Freezing one spin at a time: a lower bound for a 12-site piece of the triangular lattice in the Hubbard model

The sites, with one orbital each, lie on a triangular grid:

     1
   2   3       4
 5   6   7   8   9
  10  11
    12

The 20 nearest-neighbour bonds are 1–2–3, 5–6–7–8–9, 10–11–12, 1–3, 2–5, 2–6, 3–6, 3–7, 4–8, 4–9, 5–10, 6–10, 6–11, 7–11 and 10–12. The Hamiltonian is H = −t Σ hᵢⱼ + U Σ nᵢ↑nᵢ↓, where hᵢⱼ = Σσ (c†ᵢσ cⱼσ + h.c.) hops along a bond. Here t = −1 and U = 6, so energies are in units of |t|.

We bound E₀, the lowest energy of this finite lattice model with 12 electrons, from below using only 12×12 matrices.

Bounds are rounded outwards (lower ones down, upper ones up), unless marked “about”. Gaps and percentages come from the printed numbers.

The one-electron levels are −2.164, −2, −1.595, −1 (three times), −0.738, 0.418, 1, 2, 2.152 and 3.927, so 12 free electrons close a shell below a gap of 0.262. Minimizing the one-body part and the interaction separately gives about −17.52. From above, the best determinant found, which breaks spin symmetry with |n↑ − n↓| up to 0.94, gives −4.749 and a Lanczos vector of spin 0 over 853,776 determinants gives E₀ ≤ −6.035, a correlation energy of 1.286.

Every multiplet has a state with six electrons of each spin. Write H = H↑ + H↓, where H↑ has the up spins' one-body terms and half of the interaction. The down electrons don't move in H↑ (a Falicov–Kimball model), so its minimum is found by freezing them on six sites, raising those by 3, and filling the lowest six levels. H↓ has the same minimum. There are 924 patterns, in 370 symmetry classes, and all were bounded in interval arithmetic in 0.01 s. These are the lowest eight and the highest two. A bond is cut if just one of its ends holds a frozen electron.

frozen on | equivalent patterns | bonds cut | moving electrons there | energy ≥
{1, 4, 5, 7, 9, 12} | 1 | 13 | 0.90 | −4.0356
{1, 2, 4, 7, 10, 12} | 2 | 14 | 0.86 | −3.9729
{1, 4, 5, 7, 8, 12} | 2 | 12 | 0.93 | −3.9684
{1, 3, 5, 8, 11, 12} | 1 | 14 | 0.84 | −3.9496
{1, 4, 5, 6, 8, 12} | 2 | 14 | 0.88 | −3.9175
{1, 3, 4, 5, 8, 11} | 4 | 14 | 0.82 | −3.9099
{1, 4, 5, 6, 7, 12} | 2 | 15 | 0.85 | −3.9094
{1, 4, 5, 7, 9, 11} | 2 | 13 | 0.89 | −3.8990
{1, 2, 3, 5, 6, 10} | 2 | 5 | 1.43 | −2.4427
{1, 2, 3, 5, 6, 7} | 2 | 5 | 1.44 | −2.2390

With {1, 4, 5, 7, 9, 12} frozen, the filled levels are −1.738, −1.500, −1, −0.689, 0.268 and 0.624, and the next is 2.000. Before rounding, the filled levels add up to the table's first energy, so E₀ ≥ 2×(−4.0356) = −8.0712. That closes 82% of the distance from −17.52 to the upper bound and leaves 158% of the correlation energy.

Nothing yet makes the frozen and the moving electrons share one density, as the two spins do at Sᶻ = 0 in any multiplet. Adding Σ wᵢ(nᵢ↑ − nᵢ↓) to H↑ and subtracting it from H↓ leaves H unchanged, and keeps the halves mirror images. A moving electron now pays wᵢ and a frozen one −wᵢ. The table gives mean densities per spin and site for the pattern above, each rounded on its own, and tuned values of w, with w₁ = 0.

equivalent sites | frozen | moving | trial state | w
1, 12 | 1 | 0.17 | 0.51 | 0
2, 10 | 0 | 0.85 | 0.50 | 0.11
3, 11 | 0 | 0.85 | 0.49 | 0.12
4, 9 | 1 | 0.04 | 0.51 | 0.07
5 | 1 | 0.23 | 0.49 | 0.05
6 | 0 | 0.83 | 0.52 | 0.22
7 | 1 | 0.23 | 0.49 | 0.02
8 | 0 | 0.88 | 0.49 | 0

lowest patterns now | bonds cut | filled levels' sum ≥ | Σw over the pattern | energy ≥
{1, 4, 5, 6, 7, 12} | 15 | −3.4005 | 0.36 | −3.7605
{3, 4, 5, 7, 9, 11} | 13 | −3.3090 | 0.45 | −3.7590
{1, 3, 4, 5, 8, 11} | 14 | −3.3971 | 0.36 | −3.7571
{1, 4, 6, 8, 10, 11} | 13 | −3.2357 | 0.52 | −3.7557
{1, 4, 6, 7, 9, 12} | 14 | −3.3708 | 0.38 | −3.7508
{2, 3, 4, 6, 10, 11} | 12 | −2.9981 | 0.75 | −3.7481

So E₀ ≥ 2×(−3.7605) = −7.5210, and the gap shrinks by 27%, to 116% of the correlation energy. For other U and electron numbers N the same steps give:

U | N | a lowest pattern at w = 0 | bonds cut | E₀ ≥ | with tuned w | E₀ ≤ (determinant)
−4 | 12 | {2, 3, 6, 8, 10, 11} | 13 | −34.186 | −33.793 | −31.622
0.5 | 12 | {1, 4, 5, 7, 8, 12} | 12 | −16.308 | −16.070 | −15.968
2 | 12 | {1, 4, 5, 7, 8, 12} | 12 | −13.246 | −12.739 | −11.552
4 | 12 | {1, 4, 5, 7, 9, 12} | 13 | −10.186 | −9.566 | −6.781
8 | 12 | {1, 4, 5, 7, 9, 12} | 13 | −6.536 | −6.181 | −3.639
16 | 12 | {1, 4, 5, 6, 7, 12} | 15 | −3.579 | −3.529 | −1.860
6 | 6 | {1, 4, 9} | 4 | −11.075 | −9.771 | −8.759
6 | 8 | {1, 4, 9, 12} | 6 | −12.651 | −11.465 | −9.261
6 | 10 | {1, 4, 5, 8, 9} | 6 | −11.927 | −10.935 | −7.701
6 | 14 | {1, 3, 5, 6, 7, 8, 12} | 12 | −0.010 | 0.331 | 3.378
6 | 16 | {2, 3, 4, 5, 7, 8, 10, 11} | 12 | 9.441 | 10.131 | 12.865
6 | 18 | {1, 2, 3, 4, 6, 8, 9, 10, 11} | 9 | 21.428 | 22.125 | 24.328